The ground-state spin of Cu₇Ni₄ as an 11-site fragment of the face-centred cubic lattice

Sites 1, 2, 4, 6 are Ni²⁺ (s = 1); sites 3, 5, 7…11 are Cu²⁺ (s = 1/2). H = Σ J Sᵢ·Sⱼ over 13 bonds (model values, cm⁻¹):
J = 60 on 8–10
J = 40 on 1–3, 2–3, 3–5, 4–7, 5–8, 6–7, 7–9, 8–11, 9–10, 10–11
J = 12 on 1–2, 4–6
Without diagonalizing, which total spin from 1/2 to 15/2 has the least energy E(S)? M is the total Sᶻ.

Bounds are rounded outwards (lower ones down, upper ones up). Differences and the percentage come from the printed bounds.

Lieb–Mattis fails on the loop 1–2–3–1, with its 3 antiferromagnetic bonds. A best collinear state turns 3, 4, 6, 8, 9 down and frustrates 1–2, 4–6, 10–11, for an energy −179 + 2×34 = −111 and |M| = 1/2. A matrix-product state certifies E(3/2) ≤ −192.35. Any sector with a lower bound above that is out.

Split H − 28M into solvable pieces, whose minima add up to a lower bound. S(A) sums the spins on the sites A, and a ⊗ b → c gives the sizes of two spins and of their sum. M′ is a piece's own M:
  2 S₁·S₂ − 4M′ is least at 1 ⊗ 1 → 1: 2×(−1) − 4×1 = −6; likewise S₄·S₆
  4 S₃·S₅ − 4M′ is least at 1/2 ⊗ 1/2 → 0: 4×(−0.75) − 4×0 = −3; likewise S₇·S₉
  12 S₅·S₈ − 12M′ is least at 1/2 ⊗ 1/2 → 0: 12×(−0.75) − 12×0 = −9; likewise S₉·S₁₀
  30 S₃·S(1,2,5) is least at 1/2 ⊗ 5/2 → 2: 30×(−1.75) = −52.5; likewise S₇·S(4,6,9)
  6 S₅·S(3,8) is least at 1/2 ⊗ 1 → 1/2: 6×(−1) = −6; likewise S₉·S(7,10)
  14 S₈·S(5,10) is least at 1/2 ⊗ 1 → 1/2: 14×(−1) = −14; likewise S₁₀·S(8,9)
  8 S₈·S(5,11) − 12M′ is least at 1/2 ⊗ 1 → 1/2: 8×(−1) − 12×(1/2) = −14; likewise S₁₀·S(9,11)
  5 S(1,2,3)² − 24M′ is least at spin 3/2: 5×3.75 − 24×(3/2) = −17.25; likewise S(4,6,7)²
  16 S(8,10,11)² − 4M′ is least at spin 1/2: 16×0.75 − 4×(1/2) = 10
Bonds in several pieces get their full J: 10 + 2 = 12 on 1–2; 30 + 10 = 40 on 1–3; 30 + 6 + 4 = 40 on 3–5; 14 + 12 + 8 + 6 = 40 on 5–8; 32 + 2×14 = 60 on 8–10; 32 + 8 = 40 on 8–11 (and bonds equivalent by symmetry). The pieces' fields total 24 + 4 = 28 on 1, 2, 3, 4, 6, 7; 2×12 + 4 = 28 on 5, 8, 9, 10, 11. Subtract the squares' s(s+1) terms, 83.5. The sum is −2×6 − 2×3 − 2×9 − 2×52.5 − 2×6 − 2×14 − 2×14 − 2×17.25 + 10 − 83.5 = −317, so at M = S, E(S) ≥ −317 + 28S. That reaches −192.35 at S ≈ 4.45, and excludes S ≥ 9/2.

A moment bound minimizes ⟨H⟩ requiring only ⟨O†O⟩ ≥ 0 for spin polynomials O of a given degree (at degree 3, scalars and vectors on connected sites), and that S² acts as S(S+1) in the moments used. Optimality adds two facts about a sector's lowest state: ⟨[H, Sᵢ·Sⱼ×Sₖ]⟩ = 0, and ⟨[O, [H, O]]⟩ ≥ 0 for O = Σ c Sᵢ·Sⱼ. Certified bounds on E(S) (costs are for S = 3/2), with a dash where one wasn't run:
S | multiplets | degree 1 (21 moments, <0.1 s) ≥ | degree 2 (316, 0.2 s) ≥ | + optimality (316, 0.5 s) ≥ | + degree 3 (512, 0.7 s) ≥ | trial ≤
1/2 | 352 | −322.11 | −194.67 | −193.72 | −192.49 | −186.69
3/2 | 526 | −322.93 | −195.11 | −194.06 | −192.61 | −192.35
5/2 | 480 | −322.61 | −193.12 | −192.27 | −189.12 | −187.98
7/2 | 311 | −320.82 | −186.06 | – | – | –
The spins not listed are already excluded.

Degree 1 removes none; degree 2 removes S = 7/2; optimality removes S = 5/2; degree 3 removes none. E(3/2) is enclosed to 0.26 cm⁻¹ (0.14% of 192.35). The bounds don't decide between S = 1/2 and 3/2. The trial energy for S = 1/2 is 5.66 cm⁻¹ above that for 3/2, and E(1/2) is enclosed to 5.8.

Uncertified mean ⟨Sᶻᵢ⟩ at M = S = 3/2 in the last relaxation (trial state in brackets): 0.34 (0.34) on {1,2,4,6}, −0.18 (−0.18) on {3,7}, 0.15 (0.15) on {5,9}, −0.11 (−0.11) on {8,10}, 0.40 (0.41) on {11}. Over all sites they add up to M, apart from rounding.